The equation of state of the spinless t–V model on the zigzag ladder

Spinless fermions move on an infinite one-dimensional lattice. The bonds are of two types:
  α (first neighbours): j–(j+1)
  β (second neighbours): j–(j+2)
Each site has four bonds.

  H = Σ_bonds [−t T_ij + V n_i n_j],

with T_ij = c†_i c_j + h.c. and n_i = c†_i c_i. Here t = 1 and V = −1. Let e(n) be the ground-state energy per site at n fermions per site. What do bounds on it prove about the chemical potential, the charge gap at n = 1/2 and phase separation?

Bounds are rounded outwards (lower ones down, upper ones up), the lines' intercepts down and trial values Φ up; a tiny safety margin can shift even round values. Percentages come from the printed numbers.

Lower bounds come from Anderson's argument. In a symmetry-averaged state equivalent terms have equal means, so one cell of H − μ Σ n_i has the same mean as any cluster operator h with the same total coefficient for each type of term. That mean is at least the lowest level of h over all particle numbers. The coefficients are optimized on the sites 0 1 2 3 4 5, and then on 0 1 2 3 4 5 6 7 8 9 10 11 12, in 2 s a point. Upper bounds are from matrix-product states of bond dimension up to 56. The gap between the two is given relative to the energy that the upper bound gains over uncorrelated sites, filled at random.

At n = 1/2, with sites numbered from 1 as listed, the coefficients on six sites, at μ = −1.53, round to
  h = −0.22(T_12 + T_56)/2 − 0.45(T_23 + T_45)/2 − 0.33 T_34 − 0.38(T_13 + T_46)/2 − 0.62(T_24 + T_35)/2 − 0.12(n_1 n_2 + n_5 n_6)/2 − 0.53(n_2 n_3 + n_4 n_5)/2 − 0.35 n_3 n_4 − 0.31(n_1 n_3 + n_4 n_6)/2 − 0.69(n_2 n_4 + n_3 n_5)/2 + 0.16(n_1 + n_6)/2 + 0.54(n_2 + n_5)/2 + 0.83(n_3 + n_4)/2.
With 0, 1, 2, … fermions the lowest levels are about 0.00, −0.45, −0.528, −0.527, −0.528, −0.486, −0.47. The proved minimum gives e ≥ −0.5283 − 1.53 × 0.5 = −1.2933. A separate certificate, not shown, has less rounded coefficients, and its own minimum over all particle numbers gives −1.2929.

The table's other lower bounds, including all those on 13 sites, come from separate certificates that are not shown. Unless stated otherwise, what follows uses the better lower bound in each row. Each certificate holds at every density, as a line of slope μ below e(n).
n | lower bound, 6 sites | lower bound, 13 sites | upper bound | uncorrelated sites | gap | the better bound's line
1/5 | −0.7512 | −0.7122 | −0.7019 | −0.0800 | 1.7% | −0.1664 − 2.729n
1/4 | −0.8668 | −0.8342 | −0.8218 | −0.1250 | 1.8% | −0.319 − 2.061n
1/3 | −1.0272 | −0.9818 | −0.9675 | −0.2222 | 1.9% | −0.4402 − 1.625n
1/2 | −1.2929 | −1.2490 | −1.2348 | −0.5000 | 1.9% | −0.455 − 1.588n
2/3 | −1.5377 | −1.5041 | −1.4925 | −0.8889 | 1.9% | −0.5015 − 1.504n
3/4 | −1.6547 | −1.6283 | −1.6190 | −1.1250 | 1.9% | −0.5131 − 1.487n
4/5 | −1.7238 | −1.7027 | −1.6948 | −1.2800 | 1.9% | −0.5131 − 1.487n
Exactly, e(0) = 0 and e(1) = −2.

Since e is convex, its slopes on either side of n lie between those of any chords to a lower and a higher density. The best chords give:
  n = 1/5: μ ≥ (−0.7122 − 0)/0.2 ≥ −3.57 and μ ≤ (−0.8218 + 0.7122)/0.05 ≤ −2.19
  n = 1/4: μ ≥ (−0.8342 + 0.7019)/0.05 ≥ −2.65 and μ ≤ (−1.2348 + 0.8342)/0.25 ≤ −1.60
  n = 1/3: μ ≥ (−0.9818 + 0.8218)/(1/12) ≥ −1.92 and μ ≤ (−1.4925 + 0.9818)/(1/3) ≤ −1.53
  n = 1/2: μ ≥ (−1.2490 + 0.9675)/(1/6) ≥ −1.69 and μ ≤ (−2 + 1.2490)/0.5 ≤ −1.50
  n = 2/3: μ ≥ (−1.5041 + 0.9675)/(1/3) ≥ −1.61 and μ ≤ (−2 + 1.5041)/(1/3) ≤ −1.48
  n = 3/4: μ ≥ (−1.6283 + 1.2348)/0.25 ≥ −1.58 and μ ≤ (−2 + 1.6283)/0.25 ≤ −1.48
  n = 4/5: μ ≥ (−1.7027 + 1.2348)/0.3 ≥ −1.56 and μ ≤ (−2 + 1.7027)/0.2 ≤ −1.48
The charge gap at n = 1/2, the jump of the slope, is at most −1.50 + 1.69 = 0.19. Chords cannot show that it is positive.

If two densities coexist, e is linear between them. That rules out these pairs, and any that enclose them:
  0 and 1/4: mixed with weights 1/5 and 4/5, they have energy at least −0.6674, but e(1/5) ≤ −0.7019;
  1/5 and 1/3: mixed with weights 5/8 and 3/8, they have energy at least −0.8133, but e(1/4) ≤ −0.8218;
  1/4 and 3/4: mixed with weights 1/2 and 1/2, they have energy at least −1.2313, but e(1/2) ≤ −1.2348;
  1/3 and 1: mixed with weights 1/2 and 1/2, they have energy at least −1.4909, but e(2/3) ≤ −1.4925.

At a given μ the density minimizes e − μn. A line a + sn and a trial value Φ of e − μn then require a + (s − μ)n ≤ Φ.
  At μ = −2.5 the state with n = 1/5 reaches −0.2019, so n ≥ (−0.2019 + 0.1664)/(−2.729 + 2.5) ≥ 0.15 and n ≤ (−0.2019 + 0.3190)/(−2.061 + 2.5) ≤ 0.27.
  At μ = −2.2 the state with n = 1/4 reaches −0.2718, so n ≥ (−0.2718 + 0.1664)/(−2.729 + 2.2) ≥ 0.19 and n ≤ (−0.2718 + 0.4402)/(−1.625 + 2.2) ≤ 0.30.
  At μ = −2 the state with n = 1/4 reaches −0.3218, so n ≥ (−0.3218 + 0.1664)/(−2.729 + 2) ≥ 0.21 and n ≤ (−0.3218 + 0.4402)/(−1.625 + 2) ≤ 0.32.
  At μ = −1.7 the state with n = 1/3 reaches −0.4008, so n ≥ (−0.4008 + 0.1664)/(−2.729 + 1.7) ≥ 0.22 and n ≤ (−0.4008 + 0.4550)/(−1.588 + 1.7) ≤ 0.49.